15 + 2 unequal charges on the sphere S² with the logarithmic repulsion −ln r

17 classical particles lie on the unit sphere in ℝ³: 15 of kind A with charge q = 1 and 2 of kind B with charge q = 10. A pair at chord distance r has the energy qq′ times −ln r. Enclose the lowest total energy E₀.

Bounds are rounded outwards (lower ones down, upper ones up). Unless stated otherwise, gaps come from the printed bounds.

With t = x·y = 1 − r²/2, two unit charges have f(t) = −½ ln(2 − 2t). The zonal polynomials of S² are P₁ = t, P₂ = (3t² − 1)/2, P₃ = (5t³ − 3t)/2, P₄ = (35t⁴ − 30t² + 3)/8, … By the addition theorem, Σ_ij z_i z_j P_k(t_ij) ≥ 0 for any weights z.

First take z = q. Then any h = Σ c_k P_k ≤ f with c₁, c₂, … ≥ 0 gives E₀ ≥ [1225c₀ − 215h(1)]/2, as Σq = 35 and Σq² = 215. That is the Delsarte–Yudin problem for M = 245/43 ≈ 5.698 equal particles. If their low multipoles vanished, a particle's partners would have Σ t^j = M⟨t^j⟩ − 1, with the uniform average ⟨t^j⟩, that is −1, 0.8992, −1, … The best h of degree m touches f at the nodes t of their Gauss or Radau rule, with weights w, and proves 107.5 Σ w f. The table uses the unrounded t and w.
m | t (w) | f(t) | lower bound
1 | −0.213 (4.7) | −0.4431 | −223.8
2 | −1 (0.9), −0.027 (3.8) | −0.6931, −0.3600 | −214.0

A single h touches f at the same t for all pairs, whatever their charges. Instead give pairs of the kinds a and b their own h_ab = c_ab + Σ G_k[a, b] P_k ≤ f. If the matrices G_k are positive semidefinite, each multipole term T_k = ½ Σ_ij q_i q_j G_k[a_i, a_j] P_k(t_ij) is nonnegative, and E is a constant plus Σ_pairs qq′(f − h_ab) + Σ T_k. A certificate of degree 4, checked in interval arithmetic, is
h_AA = −0.23005 + 0.6717 P₁ + 0.2963 P₂ + 0.1498 P₃ + 0.0621 P₄
h_AB = −0.28922 + 0.5042 P₁ + 0.1045 P₂ − 0.0005 P₃ − 0.0141 P₄
h_BB = −0.35475 + 0.3785 P₁ + 0.0369 P₂ + 0.0001 P₃ + 0.0033 P₄
The G_k pass an exact positivity test, with determinants 2.1×10⁻⁵, 1.3×10⁻⁵, 1.5×10⁻⁵, 6.1×10⁻⁶. The constant is qq′c_ab for each pair, less ½q² Σ_k G_k[a, a] for each particle:
E₀ ≥ 105 × (−0.23005) + 300 × (−0.28922) + 100 × (−0.35475) − 7.5 × 1.1799 − 100 × 0.4188 = −197.1255.

Semidefinite programs give the best certificates. The middle columns are the dual optimum's nearest shell with at least 0.05 partners, as t (partners), and are uncertified.
degree | A around A | A around B | B around B | lower bound | seconds
1 | 0.126 (14) | −0.188 (15) | −0.616 (1) | −217.8 | 0.05
2 | 0.476 (10.45) | −0.062 (13.48) | −0.696 (1) | −203.94 | 0.07
4 | 0.7 (6.62) | 0.047 (10.89) | −0.564 (0.72) | −197.08 | 0.2
5 | 0.758 (5.28) | 0.084 (9.86) | −0.603 (0.79) | −195.912 | 0.1
7 | 0.797 (3.88) | 0.139 (8.97) | −0.576 (0.47) | −195.235 | 0.2
12 | 0.801 (3.76) | 0.155 (8.2) | −0.58 (0.59) | −195.1620 | 0.3
20 | 0.801 (3.63) | 0.155 (8.74) | −0.579 (0.37) | −195.1613 | 0.6

The best of 800 numerical descents (point group C2) has its nearest pairs in these ranges (up to four in a row).
pairs | t (partners) | energy of all such pairs
A around A | 0.85 to 0.78 (3.07), 0.71 (0.27), 0.5 to 0.29 (2.67), 0.21 (0.27) | −22.9667
A around B | 0.2 to 0.12 (9), −0.03 (1), −0.24 (1), −0.33 to −0.46 (4) | −104.3604
B around B | −0.94 (1) | −67.7523
So −195.1613 ≤ E₀ ≤ −195.0794. Relative to the correlation energy (the 97.54 saved over random positions), the gap is 19% with a single h of degree 2, and with matrices 23% at degree 1, 9.1% at 2, 2.1% at 4, 0.85% at 5, 0.16% at 7, 0.085% at 12 and 0.084% at 20.

From unrounded values, the last gap comes from f − h on AA pairs (23%), T₈ (21%), f − h on AB pairs (19%), T₆ (12%) and other terms, each no larger (25% in all). In the degree-20 certificate, the top eigenvectors of G₁, G₂, …, times the charges, weight a B 7.35, 3.34, −0.18, −1.78, −1.2, 0.5, 1.69 times as much as an A, against the charge ratio 10.